The three lowest ³P° levels of C⁴⁺, with all forces screened at κ = 0.01

Two electrons move in continuous space around a fixed nucleus of charge 6. In atomic units,
H = p₁²/2 + p₂²/2 − 6exp(−0.01r₁)/r₁ − 6exp(−0.01r₂)/r₂ + exp(−0.01r₁₂)/r₁₂.
The ³P° sector has L = 1, odd parity and antisymmetry in the positions of 1 and 2. Its continuum starts at E∞, the screened 1s energy of C⁵⁺. Enclose its lowest levels E₁ ≤ E₂ ≤ E₃, relative to the binding energies Bₖ = E∞ − Eₖ, taking the bound on E₄ from a homotopy.

Bounds and the final ranges are rounded outwards (lower ends down, upper ends up), but Ritz values along the path to the nearest. Gaps, shortfalls and margins come from the printed numbers, unless stated otherwise.

The start. Dropping exp(−0.01r₁₂)/r₁₂ leaves H(0), two electrons in −6exp(−0.01r)/r. Counting nodes in interval arithmetic gives −17.94007492 ≤ E∞ ≤ −17.94007491. Every other orbital lies above −4.5, and twice that exceeds E∞, so below E∞ one electron stays in 1s. Screening raises a level by between 0 and 0.06:
orbital | Coulomb | screened ≥ | Coulomb + 0.06
2p | −4.50000 | −4.44026 | −4.44000
3p | −2.00000 | −1.94067 | −1.94000
4p | −1.12500 | −1.06616 | −1.06500
5p | −0.72000 | −0.66181 | −0.66000
6p | −0.50000 | −0.44258 | −0.44000
7p | −0.36735 | −0.31083 | −0.30735
8p | −0.28125 | −0.22576 | −0.22125
9p | −0.22222 | −0.16787 | −0.16222
10p | −0.18000 | −0.12688 | −0.12000
Adding E∞, the lowest ³P° levels of H(0) are at least −22.3804 (1s2p), −19.8808 (1s3p), −19.0063 (1s4p), −18.6019 (1s5p), −18.3827 (1s6p), −18.2510 (1s7p), −18.1659 (1s8p), −18.1080 (1s9p) and −18.0670 (1s10p).

The homotopy. H(t) = H(0) + t exp(−0.01r₁₂)/r₁₂ increases with t, so a lower bound on a level holds for all later t. Each step picks a t at which level j is still under the known bound ρ on level j + 1, and bounds level j by Temple's inequality, Eⱼ ≥ ⟨H⟩ − σ²/(ρ − ⟨H⟩), for a function of 165 terms with variance σ². It starts from H(0)'s level 8, and rounds each bound down:
t | known | ⟨H(t)⟩ | σ² | new
0.74 | E₈ ≥ −18.108 | −18.10925 | 1.92e-6 | E₇ ≥ −18.1108
1 | E₇ ≥ −18.1108 | −18.15074 | 4.65e-6 | E₆ ≥ −18.1509
1 | E₆ ≥ −18.1509 | −18.23561 | 6.51e-4 | E₅ ≥ −18.2433
1 | E₅ ≥ −18.2433 | −18.36041 | 0.004378 | E₄ ≥ −18.3978
So the index falls from 8 to 4, and that level's Ritz value at t = 1 is −18.3977.

The lowest Ritz values along the path, in the homotopy's space of 165 terms:
t | E₁ | E₂ | E₃ | E₄ | E₅
0 | −22.3803 | −19.8807 | −19.0062 | −18.6019 | −18.3826
0.25 | −22.0488 | −19.7294 | −18.9208 | −18.5476 | −18.3455
0.5 | −21.7267 | −19.5833 | −18.8386 | −18.4955 | −18.3098
0.75 | −21.4144 | −19.4427 | −18.7597 | −18.4455 | −18.2758
1 | −21.1120 | −19.3074 | −18.6841 | −18.3977 | −18.2432

Temple and Lehmann. Take the bound on E₄ as ρ = −18.3978. No level lies between E₃ and ρ, so (H − E₃)(H + 18.3978) ≥ 0. Any ψ with ⟨H⟩ < −18.3978 and variance σ² then gives E₃ ≥ ⟨H⟩ − σ²/(−18.3978 − ⟨H⟩). Temple's bound uses the third Rayleigh–Ritz function, and Lehmann's the function that maximizes the right-hand side, among
ψ = [w₂P(Ω) + w₁P(Ω − 2)] exp(−6r₁ − 1.6r₂) + w₂P(Ω − 2) exp(−9r₁ − 9r₂) − (1 ↔ 2),
where wⱼ = xⱼ + iyⱼ, and each P(n) is any polynomial of degree n in r₁, r₂, r₁₂ (absent for n < 0). The table gives the Ritz upper bound, that function's variance, the two lower bounds, and the gap from Lehmann to Ritz.
Ω | terms | Ritz | σ² | Temple | Lehmann | gap/B₃ | seconds
1 | 4 | −2.01 | 149 | – | – | – | 0.06
2 | 12 | −18.54 | 0.732 | −23.7 | −19.35 | 1.1 | 0.2
3 | 28 | −18.671 | 0.148 | −19.22 | −18.734 | 0.085 | 0.4
4 | 55 | −18.6832 | 0.0151 | −18.737 | −18.6878 | 0.0062 | 0.8
5 | 96 | −18.68401 | 0.00122 | −18.6883 | −18.68455 | 7.3e-4 | 2
6 | 154 | −18.684051 | 8.31e-5 | −18.68435 | −18.684107 | 7.5e-5 | 5
Up to Ω = 1 the Ritz value exceeds −18.3978, so no lower bound is given. Interval arithmetic certifies −18.684107 ≤ E₃ ≤ −18.684051, and the upper bound gives the scale B₃ ≈ 0.7440.

A certificate of 10 terms:
ψ = (1 − 0.89r₂ + 0.047r₁₂ − 0.26r₂² − 0.026r₁₂² + 0.16r₂³ + 0.0065r₂r₁₂²) w₂ exp(−6r₁ − 1.6r₂) + (−0.032 + 0.02r₂) w₁ exp(−6r₁ − 1.6r₂) + (0.58r₁₂) w₂ exp(−9r₁ − 9r₂) − (1 ↔ 2)
has ⟨H⟩ ≈ −18.6642 and σ² ≈ 0.0249. Subtracting 0.0249/0.2664 gives E₃ ≥ −18.758, which is 0.099 B₃ short of the upper bound. Refitting without each term in turn, with unrounded coefficients, multiplies the shortfall by 5.5, 2.7, 1.2, 1.8, 1.2, 10, 1.2, 1.5, 1.3, 1.4.

What mattered for E₃. With the space at Ω = 5 restricted in one way at a time, the unrounded bounds lie this far from the unrounded Ritz value at Ω = 6, in units of B₃:
restriction | terms | Ritz above | Lehmann below
full space | 96 | 5.1e-5 | 6.6e-4
without exp(−9r₁ − 9r₂) | 76 | 1.2e-4 | 0.0044
no r₁₂ in P | 41 | 2.8e-4 | 0.031
even powers of r₁₂ in P | 60 | 1.1e-4 | 0.018
P linear in r₁₂ | 68 | 5.5e-5 | 0.0022
P quadratic in r₁₂ | 84 | 5.1e-5 | 7.4e-4
only the factor w₂ | 76 | 6.0e-5 | 9.6e-4

Level 2. The lower bound on E₃, rounded down, now serves as ρ = −18.685, with
ψ = [w₂P(Ω) + w₁P(Ω − 2)] exp(−6r₁ − 2.2r₂) + w₂P(Ω − 2) exp(−9r₁ − 9r₂) − (1 ↔ 2).
Ω | terms | Ritz | σ² | Temple | Lehmann | gap/B₂ | seconds
1 | 4 | −19.08 | 0.740 | −21.0 | −20.9 | 1.3 | 0.07
2 | 12 | −19.288 | 0.235 | −19.68 | −19.369 | 0.059 | 0.3
3 | 28 | −19.3064 | 0.0219 | −19.342 | −19.3116 | 0.0038 | 0.5
4 | 55 | −19.30737 | 0.00196 | −19.3106 | −19.30815 | 5.7e-4 | 1
5 | 96 | −19.307413 | 1.32e-4 | −19.30763 | −19.307499 | 6.3e-5 | 2
6 | 154 | −19.3074152 | 1.08e-5 | −19.307433 | −19.3074249 | 7.1e-6 | 5
At Ω = 2, by the unrounded values, Lehmann gives up about 0.013 in ⟨H⟩ to cut σ² from 0.235 to 0.0548. So −19.3074249 ≤ E₂ ≤ −19.3074152, and the upper bound gives the scale B₂ ≈ 1.367.

A certificate of 9 terms:
ψ = (1 − 0.66r₂ + 0.077r₁₂ − 0.14r₁r₂ + 0.14r₁r₁₂ − 0.026r₁₂² − 0.19r₂³ + 0.098r₁r₂² − 0.098r₁r₂r₁₂) w₂ exp(−6r₁ − 2.2r₂) − (1 ↔ 2)
has ⟨H⟩ ≈ −19.3047 and σ² ≈ 0.0127. Subtracting 0.0127/0.6197 gives E₂ ≥ −19.326, which is 0.014 B₂ short of the upper bound. Refitted without each term in turn, the shortfall grows by factors of 31, 11, 2.0, 1.3, 1.3, 1.7, 61, 1.3, 1.3.

Where the slack in E₂ is. By quadrature, each range of the larger distance holds these shares of the Ritz function's probability and variance:
max(r₁, r₂) | probability at Ω = 5 | σ² at Ω = 2 | σ² at Ω = 5
below 0.08 | < 0.1% | 5.7% | 8.6%
0.08 to 0.5 | 3.4% | 67.9% | 51.7%
0.5 to 2 | 23.7% | 20.6% | 30.0%
2 to 6 | 72.8% | 5.8% | 9.1%
above 6 | 0.1% | < 0.1% | 0.6%

Level 1. The lower bound on E₂, rounded down, now serves as ρ = −19.31, with
ψ = [w₂P(Ω) + w₁P(Ω − 2)] exp(−6r₁ − 4.2r₂) + w₂P(Ω − 2) exp(−9r₁ − 9r₂) − (1 ↔ 2).
Ω | terms | Ritz | σ² | Temple | Lehmann | gap/B₁ | seconds
0 | 1 | −19.93 | 12.2 | −40 | −40 | 6.3 | 0.04
1 | 4 | −20.93 | 2.40 | −22.5 | −21.51 | 0.18 | 0.06
2 | 12 | −21.093 | 0.733 | −21.51 | −21.135 | 0.013 | 0.2
3 | 28 | −21.1105 | 0.0924 | −21.162 | −21.1135 | 9.5e-4 | 0.5
4 | 55 | −21.11194 | 0.00729 | −21.1160 | −21.11212 | 5.7e-5 | 1
5 | 96 | −21.112018 | 4.97e-4 | −21.11230 | −21.112035 | 5.4e-6 | 3
6 | 154 | −21.1120229 | 2.61e-5 | −21.112038 | −21.1120244 | 4.7e-7 | 5
At Ω = 2, by the unrounded values, Lehmann gives up about 0.028 in ⟨H⟩ to cut σ² from 0.733 to 0.122. So −21.1120244 ≤ E₁ ≤ −21.1120229, and the upper bound gives the scale B₁ ≈ 3.172.

A certificate of 8 terms:
ψ = (1 + 1.9r₂ + 0.27r₁₂ − 0.38r₁r₂ + 0.4r₁r₁₂ + 1.9r₂³) w₂ exp(−6r₁ − 4.2r₂) + (−0.068 + 0.15r₁₂) w₁ exp(−6r₁ − 4.2r₂) − (1 ↔ 2)
has ⟨H⟩ ≈ −21.10407 and σ² ≈ 0.03216. Subtracting 0.03216/1.79407 gives E₁ ≥ −21.1220, which is 0.0031 B₁ short of the upper bound. Refitted without each term in turn, the shortfall grows by factors of 33, 28, 3.6, 1.6, 1.6, 30, 1.3, 1.4.

Uncertified moments of three trial functions for E₁, where a cusp is the mean logarithmic slope of ψ at contact:
function | Ritz, Ω = 2 | Lehmann, Ω = 2 | Ritz, Ω = 6
⟨r₁⟩ = ⟨r₂⟩ | 0.5857 | 0.5534 | 0.6073
⟨r₁₂⟩ | 0.9785 | 0.9191 | 1.020
⟨1/r₁₂⟩ | 1.228 | 1.301 | 1.199
cusp in r₁ (Kato's value: −6) | −6.034 | −6.002 | −6.000

What the starting level buys:
start at t = 0 | steps in t | E₄ ≥ | margin over E₃'s upper bound, in B₃
E₄ ≥ −18.6019 | none | −18.6019 | 0.11
E₅ ≥ −18.3827 | 1 | −18.3987 | 0.38
E₆ ≥ −18.251 | 0.92, 1 | −18.3979 | 0.38
E₇ ≥ −18.1659 | 0.815, 1, 1 | −18.3979 | 0.38
E₈ ≥ −18.108 | 0.74, 1, 1, 1 | −18.3978 | 0.38
E₉ ≥ −18.067 | 0.675, 1, 1, 1, 1 | −18.3978 | 0.38

What follows. One unit of energy is about 27.211 eV, and the approximate values come from the lower ends. The last 2 columns show how far each lower bound falls short of the best upper one, divided by that level's scale.
k | Bₖ | ≈ Bₖ in eV | H(0) | Lehmann
1 | 3.1719479 to 3.1719495 | 86.3 | 0.40 | 4.7e-7
2 | 1.3673402 to 1.3673500 | 37.2 | 0.42 | 7.1e-6
3 | 0.743976 to 0.744033 | 20.2 | 0.43 | 7.5e-5
The fourth ³P° level is bound by at most 0.46.